Casimir bounds for a Heisenberg magnet on a graph of eight sites and nine bonds

Site i has spin sᵢ and spin vector Sᵢ (ħ = 1). Enclose the lowest eigenvalue E₀ of
  (a) H = S₁·S₂ + S₂·S₃ + S₂·S₄ + 2S₃·S₅ + S₄·S₅ + S₄·S₆ + 2S₅·S₇ + S₆·S₇ + S₆·S₈, with spin 1/2 on sites 1, 2, 5, 6 and 8; 3/2 on sites 3, 4 and 7
  (b) H = S₁·S₂ + S₂·S₃ + S₂·S₄ + S₃·S₅ + S₄·S₅ + S₄·S₆ + S₅·S₇ + S₆·S₇ + S₆·S₈, with all spins 1/2
  (c) H = 2S₁·S₂ + 3S₂·S₃ + 2S₂·S₄ + 2S₃·S₅ + 3S₄·S₅ + 2S₄·S₆ + 2S₅·S₇ + 3S₆·S₇ + 2S₆·S₈, with all spins 3/2
  (d) H = S₁·S₂ + S₂·S₃ + S₂·S₄ + S₃·S₅ + 2S₄·S₅ + S₄·S₆ + S₅·S₇ + S₆·S₇ + S₆·S₈, with all spins 1/2

Bounds are rounded outwards (lower ones down, upper ones up). Percentages come from the rounded numbers as printed.

(a) Giving each term its own lowest eigenvalue, E₀ ≥ −51/4. Larger blocks can do better, and the addition of angular momenta solves some of them.

If the spins of two groups of sites add up to p ≥ q, the scalar product of their spin vectors is at least −q(p + 1). Allowing stars (a site with some of its neighbours), write H as the sum of the left sides in
  S₂·(S₁ + S₃ + S₄) ≥ −(1/2)·(9/2) = −9/4
  S₅·(S₃ + S₇) ≥ −(1/2)·4 = −2
  S₅·(S₃ + S₄ + S₇) ≥ −(1/2)·(11/2) = −11/4
  S₆·(S₄ + S₇ + S₈) ≥ −9/4
The shared terms add up: 1 + 1 = 2 for S₃·S₅, S₅·S₇. So E₀ ≥ −37/4 = −9.25. Allowing bipartite blocks (two groups with every bond between them) gains nothing.

For an upper bound, take the state with
  S₁ + S₃ + S₄ + S₇ (spin 5) and S₂ + S₅ + S₆ (spin 3/2) coupled to spin 7/2 up, with scalar product −9 and ⟨S₁ᶻ⟩ = 7/15, ⟨S₂ᶻ⟩ = ⟨S₅ᶻ⟩ = ⟨S₆ᶻ⟩ = −7/18, ⟨S₃ᶻ⟩ = ⟨S₄ᶻ⟩ = ⟨S₇ᶻ⟩ = 7/5
  S₈ᶻ = 1/2
In a group of sites at its largest spin p, Sᵢ acts as sᵢ/p times the group's spin, and an inner bond gives sᵢsⱼ. The moments follow from a rule: if spins p and q are coupled to total spin S with Sᶻ = S, the first has the mean z component [S(S+1) + p(p+1) − q(q+1)]/(2S + 2). A bond between separate factors of the state gives ⟨Sᵢᶻ⟩⟨Sⱼᶻ⟩. This gives ⟨H⟩ = −3/10 − 9/10 − 9/10 + 2·(−9/10) − 9/10 − 9/10 + 2·(−9/10) − 9/10 + (−7/18)·(1/2) = −1547/180 ≤ −8.5944.

Hence −9.25 ≤ E₀ ≤ −8.5944, a gap of 7.6% of the trial energy's depth below the spectrum's mean (at 0). Numerically (uncertified) E₀ ≈ −9.0701, so the upper bound has 73% of the slack.

(b) Term by term, E₀ ≥ −27/4.

Allowing stars, write H as the sum of the left sides in
  S₂·(S₁ + S₃ + S₄) ≥ −(1/2)·(5/2) = −5/4
  S₅·(S₃ + S₄ + S₇) ≥ −5/4
  S₆·(S₄ + S₇ + S₈) ≥ −5/4
So E₀ ≥ −15/4 = −3.75. Allowing bipartite blocks gains nothing.

For an upper bound, take the state with
  S₁ + S₃ (spin 1) and S₂ coupled to spin 1/2 up, with scalar product −1 and ⟨S₁ᶻ⟩ = ⟨S₃ᶻ⟩ = 1/3, ⟨S₂ᶻ⟩ = −1/6
  S₄ + S₇ + S₈ (spin 3/2) and S₅ + S₆ (spin 1) coupled to spin 1/2 up, with scalar product −5/2 and ⟨S₄ᶻ⟩ = ⟨S₇ᶻ⟩ = ⟨S₈ᶻ⟩ = 5/18, ⟨S₅ᶻ⟩ = ⟨S₆ᶻ⟩ = −1/6
This gives ⟨H⟩ = −1/2 − 1/2 + (−1/6)·(5/18) + (1/3)·(−1/6) − 5/12 − 5/12 − 5/12 − 5/12 − 5/12 = −86/27 ≤ −3.1851.

Hence −3.75 ≤ E₀ ≤ −3.1851, a gap of 18% of the trial energy's depth below the spectrum's mean (at 0). Numerically E₀ ≈ −3.6114, so the upper bound has 75% of the slack.

(c) Term by term, E₀ ≥ −315/4.

Allowing stars, write H as the sum of the left sides in
  S₂·S₃ ≥ −(3/2)·(5/2) = −15/4
  S₄·S₅ ≥ −15/4
  S₆·S₇ ≥ −15/4
  2S₂·(S₁ + S₃ + S₄) ≥ −2·(3/2)·(11/2) = −33/2
  2S₅·(S₃ + S₄ + S₇) ≥ −33/2
  2S₆·(S₄ + S₇ + S₈) ≥ −33/2
Here 1 + 2 = 3 for S₂·S₃, S₄·S₅, S₆·S₇. So E₀ ≥ −243/4 = −60.75. Allowing bipartite blocks gains nothing.

For an upper bound, take the state with
  S₃ + S₄ + S₇ + S₈ (spin 6) and S₂ + S₅ + S₆ (spin 9/2) coupled to spin 3/2 up, with scalar product −63/2 and ⟨S₂ᶻ⟩ = ⟨S₅ᶻ⟩ = ⟨S₆ᶻ⟩ = −9/10, ⟨S₃ᶻ⟩ = ⟨S₄ᶻ⟩ = ⟨S₇ᶻ⟩ = ⟨S₈ᶻ⟩ = 21/20
  S₁ᶻ = 3/2
This gives ⟨H⟩ = 2·(3/2)·(−9/10) + 3·(−21/8) + 2·(−21/8) + 2·(−21/8) + 3·(−21/8) + 2·(−21/8) + 2·(−21/8) + 3·(−21/8) + 2·(−21/8) = −52.575.

Hence −60.75 ≤ E₀ ≤ −52.575, a gap of 16% of the trial energy's depth below the spectrum's mean (at 0).

(d) Term by term, E₀ ≥ −15/2.

Allowing stars, write H as the sum of the left sides in
  S₄·S₅ ≥ −(1/2)·(3/2) = −3/4
  S₂·(S₁ + S₃ + S₄) ≥ −(1/2)·(5/2) = −5/4
  S₅·(S₃ + S₄ + S₇) ≥ −5/4
  S₆·(S₄ + S₇ + S₈) ≥ −5/4
Here 1 + 1 = 2 for S₄·S₅. So E₀ ≥ −9/2 = −4.5. Allowing bipartite blocks gains nothing.

For an upper bound, take 3a + 2b − 3c − 2d, where a = (1,2)(3,8)(4,5)(6,7), b = (1,2)(3,8)(4,6)(5,7), c = (1,8)(2,3)(4,5)(6,7), d = (1,8)(2,4)(3,5)(6,7) are products of singlets (↑↓ − ↓↑)/√2. Between two of them, Sᵢ·Sⱼ is −3/4 or 3/4 times the overlap if their bonds link i to j in an odd or even number of steps, and otherwise 0. So
  ⟨a|H|a⟩ = (3/4)(−1 − 2 − 1) = −3
  ⟨a|b⟩ = 1/2, ⟨a|H|b⟩ = (3/8)(−1 − 2 − 1 − 1 − 1) = −9/4
  ⟨a|c⟩ = −1/2, ⟨a|H|c⟩ = (−3/8)(−1 − 1 − 2 − 1) = 15/8
  ⟨a|d⟩ = −1/4, ⟨a|H|d⟩ = (−3/16)(−1 − 1 − 1 − 1 − 2 − 1) = 21/16
  ⟨b|H|b⟩ = (3/4)(−1 − 1 − 1) = −9/4
  ⟨b|c⟩ = −1/4, ⟨b|H|c⟩ = (−3/16)(−1 − 1 − 2 − 1 − 1 − 1) = 21/16
  ⟨b|d⟩ = −1/8, ⟨b|H|d⟩ = (−3/32)(−1 − 1 − 1 − 1 − 2 − 1 − 1 − 1 + 1) = 3/4
  ⟨c|H|c⟩ = (3/4)(−1 − 2 − 1) = −3
  ⟨c|d⟩ = 1/2, ⟨c|H|d⟩ = (3/8)(−1 − 1 − 1 − 2 − 1) = −9/4
  ⟨d|H|d⟩ = (3/4)(−1 − 1 − 1) = −9/4
and ⟨H⟩ = [9·(−3) + 12·(−9/4) − 18·(15/8) − 12·(21/16) + 4·(−9/4) − 12·(21/16) − 8·(3/4) + 9·(−3) + 12·(−9/4) + 4·(−9/4)]/[9 + 12·(1/2) − 18·(−1/2) − 12·(−1/4) + 4 − 12·(−1/4) − 8·(−1/8) + 9 + 12·(1/2) + 4] = −263/72 ≤ −3.6527.

Hence −4.5 ≤ E₀ ≤ −3.6527, a gap of 23% of the trial energy's depth below the spectrum's mean (at 0). Numerically E₀ ≈ −4.0888, so the upper bound has 51% of the slack.